Relaxation rate of a facilitated spin chain with a softened constraint

In equilibrium the sites of an infinite chain independently hold 0 or 1, with probabilities 1/5 and 4/5. Site i is redrawn at rate 1 if at least one of the sets {i − 1, i + 1}, {i − 1, i + 3} and {i + 2, i + 3} holds only 1's, and at rate 1/10 otherwise. Bound the generator's gap Δ.

All bounds are rounded outwards (lower ones down, upper ones up). The percentage width comes from the printed bounds, as does the percentage after “at least”, which is rounded down.

Minus the generator is H = Σhᵢ, where hᵢ = g(1 − average over site i), and the rate g depends on the context, which is written with a dot for that site. Comparison with independent sites gives Δ ≥ 1/10.

On 2 free sites (in parentheses) between fixed ones, the slowest blocks of H are
0(00,01,10,11)000 (and 1 more with this spectrum): [[8,−4,−4,0], [−1,5,0,−4], [−1,0,5,−4], [0,−1,−1,2]]/50, eigenvalues 0, 1/10 (×2), 1/5
0(00,01,10,11)001 (and 3 more with this spectrum): [[8,−4,−4,0], [−1,5,0,−4], [−1,0,41,−40], [0,−1,−10,11]]/50, characteristic polynomial x(10x − 1)(500x² − 600x + 91), eigenvalues 0, 1/10, (30 − √445)/50, (30 + √445)/50
0(00,01,10,11)011 (and 1 more with this spectrum): [[44,−40,−4,0], [−10,14,0,−4], [−1,0,41,−40], [0,−1,−10,11]]/50, eigenvalues 0, 1/10, 1, 11/10
1(00,01,10,11)001 (and 2 more with this spectrum): [[8,−4,−4,0], [−1,41,0,−40], [−1,0,41,−40], [0,−10,−10,20]]/50, characteristic polynomial x(50x − 41)(50x² − 69x + 10), eigenvalues 0, 0.165, 41/50, 1.22

On 3 free sites, the slowest blocks of H are
0(000,001,010,011,100,101,110,111)000: [[12,−4,−4,0,−4,0,0,0], [−1,9,0,−4,0,−4,0,0], [−1,0,9,−4,0,0,−4,0], [0,−1,−1,6,0,0,0,−4], [−1,0,0,0,9,−4,−4,0], [0,−1,0,0,−1,42,0,−40], [0,0,−1,0,−1,0,6,−4], [0,0,0,−1,0,−10,−1,12]]/50, characteristic polynomial x(10x − 1)²(5x − 1)²(6250x³ − 9375x² + 3275x − 312), eigenvalues 0, 1/10 (×2), 0.163, 1/5 (×2), 0.293, …
0(000,001,010,011,100,101,110,111)001 (and 1 more with this spectrum): [[12,−4,−4,0,−4,0,0,0], [−1,9,0,−4,0,−4,0,0], [−1,0,45,−40,0,0,−4,0], [0,−1,−10,15,0,0,0,−4], [−1,0,0,0,9,−4,−4,0], [0,−1,0,0,−1,42,0,−40], [0,0,−1,0,−1,0,42,−40], [0,0,0,−1,0,−10,−10,21]]/50, eigenvalues 0, 1/10, 0.158, 0.190, 0.273, …

Upper bounds. A test function Σₓe^(ikx)uₓ gives Δ ≤ f/S, its Dirichlet form over its variance, per site. Below, [w] is 1 where the string w occurs and 0 elsewhere. For u = [0] at k = 0, f sums probability × rate × |change|² over one direction of each move that contributes: (1→0)010 16/625 × 1/50 × 1; (1→0)011 64/625 × 1/5 × 1; 0(1→0)00 4/625 × 1/50 × 1; 0(1→0)10 16/625 × 1/50 × 1; 0(1→0)110 64/3125 × 1/50 × 1; 0(1→0)111 256/3125 × 1/5 × 1; 1(1→0)000 16/3125 × 1/50 × 1; 1(1→0)001 64/3125 × 1/5 × 1; 1(1→0)1 64/125 × 1/5 × 1. S is the Fourier sum of the covariances at all distances, and both come from unrounded values. The best few distinct bounds from each length of string, with k the best multiple of π/2 or π/3 for each u:
u | mean | covariance at distance 0, 1, … | k | S | f | Δ ≤
[0] | 1/5 | 4/25 | 0 | 4/25 | 0.145 | 0.907
[01] | 4/25 | 84/625, −16/625 | π | 116/625 | 13746/78125 | 237/250
[10] | 4/25 | 84/625, −16/625 | π | 116/625 | 0.191 | 1.03
[101] | 16/125 | 0.112, −256/15625, 64/15625 | π | 0.15258 | 0.14742 | 0.967
[111] | 64/125 | 0.250, 0.147, 0.0655 | 0 | 2112/3125 | 59264/78125 | 926/825
[0010] | 4/625 | 0.00636, −16/390625, −16/390625, 64/390625 | 2π/3 | 0.00677 | 0.00688 | 1.02
[00000] | 1/3125 | 0.000320, 0.0000639, 0.0000127, 2.46×10⁻⁶, … | 0 | 0.000479 | 0.000530 | 1.11
[000000] | 1/15625 | 0.0000640, 0.0000128, 2.56×10⁻⁶, 5.08×10⁻⁷, … | 0 | 0.0000959 | 0.000114 | 1.19
Optimizing u on 2, 3, 7, 9 sites (2, 4, 64, 256 parameters, 0.5 s) gives Δ ≤ 0.867, 0.858, 0.584, 0.581 at k = 0.

Lower bounds. Let εₘ be the least nonzero level of m consecutive terms with the worst fixed boundary. Terms more than 3 apart commute, so their products are ≥ 0, and ‖h‖ ≤ 1. Squaring the block and adding its translates, as Knabe did, then gives Δ ≥ (mεₘ − 3²)/(m − 3), which no length below makes positive. More flexibly, a semidefinite program makes Σᵢⱼhᵢhⱼ/(m − |i − j|) − γΣhᵢ/m + Y⊗1 − 1⊗Y ≥ 0 on the block, where Y acts on the excited states of m − 1 terms, within each class of strings that they connect. Over all translates Y cancels and only distant products are missing, so H² ≥ γH and Δ ≥ γ.
m | largest matrix | εₘ ≥ | that boundary | unknowns in Y | γ | seconds
4 | 16 | 1/10 | 0…000 | 448 | 0.358 | 0.2
5 | 32 | 1/10 | 0…000 | 1920 | 0.437 | 3
6 | 64 | 1/10 | 0…000 | 7936 | 0.509 | 104
7 | 128 | 0.099999 | 0…000 | – | not run | 0.2
8 | 256 | 0.099999 | 0…000 | – | not run | 0.9

What mattered at m = 5. Each version of that inequality is limited by a worst block state (uncertified), whose products at distance 0, 1, … add up to about the best γ, in units of its energy. With Y = 0 it has 67, ≈0, 12, 21, <1% of its energy on successive terms, whereas Y forces equal shares.
version | % of its energy in the leading contexts | products by distance | γ
Y = 0 | 0·111: 44, 1·111: 24, 0·011: 10, 0·110: 6, the rest: 16 | 0.8580, 0.0260, −0.2940, −0.5330, 0.0022 | 0.0592
no products beyond distance 3 | 0·100: 25, 0·000: 20, 1·010: 17, 1·000: 12, the rest: 26 | 0.190, 0.029, 0.061, 0.084 | 0.363
full | 0·100: 26, 1·010: 19, 0·000: 17, 1·000: 11, the rest: 27 | 0.206, 0.027, 0.055, 0.082, 0.068 | 0.437

So 0.509 ≤ Δ ≤ 0.581, a width of 12% of the upper bound. The level ε₈ ≤ 0.100001, with ≈0, ≈0, ≈0, ≈0, ≈0, ≈0, ≈0, 100% of its energy on successive terms (averaged over its degenerate states), lies at least 80% below Δ: the ends put it inside the bulk gap.